Barta's bound for the XXZ model on a closed ladder of 7 rungs with crossed diagonals

For 14 spins 1/2, H = Σ (−SᵢˣSⱼˣ − SᵢʸSⱼʸ − 0.5 SᵢᶻSⱼᶻ) over 35 bonds: the path 1–2–…–14, 1–7, 1–8, 1–9, 1–14, 2–8, 2–9, 2–10, 3–9, 3–10, 3–11, 4–10, 4–11, 4–12, 5–11, 5–12, 5–13, 6–12, 6–13, 6–14, 7–13, 7–14, 8–14. Bound the lowest energy E with total Sᶻ = 0, and the step from E to the lowest energy with Sᶻ = 1.

Bounds are rounded outwards (lower ones down, upper ones up) unless marked “about”. Errors and the step's range come from the printed bounds.

Every exchange element is −1/2, though the graph has odd loops, so E ≥ min Hψ/ψ for any ψ > 0 on the 3432 configurations with 7 spins down. If a counts antiparallel bonds, ψ = 1 has Hψ/ψ = −4.375 − 0.25a. As a is at most 25 and averages 35×2×7×7/(14×13) = 245/13, −10.625 ≤ E ≤ −9.086.

Take ψ = tᵃ with t = 1.03. Exchanging an antiparallel bond's spins adds −½t^(the change in a) to the diagonal energy. The worst configuration at each a:
a | configurations | down spins of the worst | Hψ/ψ
25 | 28 | {1,3,5,6,8,10,12} | 1.875 − ½(5 + 8t⁻² + 12t⁻⁴) ≥ −9.727
23 | 112 | {1,3,4,5,6,8,10} | 1.375 − ½(2t² + 3 + 14t⁻² + 4t⁻⁴) ≥ −9.562
21 | 1080 | {1…7} | 0.875 − ½(21) ≥ −9.625
19 | 1232 | {1,2,4,5,7,8,11} | 0.375 − ½(8t² + 11) ≥ −9.369
17 | 560 | {1,2,4,5,8,9,12} | −0.125 − ½(4t⁴ + 8t² + 5) ≥ −9.120
15 | 224 | {1…5,8,9} | −0.625 − ½(4t⁴ + 6t² + 3 + 2t⁻²) ≥ −8.502
13 | 168 | {1,2,3,4,7,8,9} | −1.125 − ½(5t⁴ + 4t² + 3 + t⁻⁴) ≥ −8.005
9 | 28 | {1,2,3,4,8,9,10} | −2.125 − ½(8t⁴ + 1) ≥ −7.128
So E ≥ −9.727.

For comparison, a star of d bonds with Sᶻ = m has its lowest level at −Δ/4 − ½√((d+1)²/4 + (Δ² − 1)m²) if |m| ≤ (d − 1)/2, where Δ = −0.5 is the zz coupling. Its polarized states, at Δd/4, lie higher. H is half the sum of the stars of 5 bonds around every site, with the minima 0.125 − 6/4, so E ≥ ½(−14×1.375) = −9.625.

The eigenvector certifies −9.22658 ≤ E ≤ −9.22657. Barta's and Rayleigh's bounds, each optimized, with parameters counted after symmetry and errors relative to that upper end:
  tᵃ (1 parameter): −9.626 (4.3%) and −9.201 (0.28%)
  a factor per bond (2 parameters): −9.520 (3.2%) and −9.208 (0.20%)
  + pairs at distance 2 (3 parameters): −9.253 (0.29%) and −9.22653 (<0.001%)
  + all pairs (3 parameters): −9.253 (0.29%) and −9.22653 (<0.001%)
Rayleigh's best t is about 1.079, and at its unrounded value Barta's bound is about −10.0.

With 6 spins down, such functions give [−9.146, −9.12497]. So by them alone the step lies between −9.146 + 9.22653 = 0.08053 and −9.12497 + 9.253 = 0.12803. That sector's eigenvector certifies [−9.12501, −9.12500], and the two eigenvectors narrow the difference to [0.10156, 0.10158].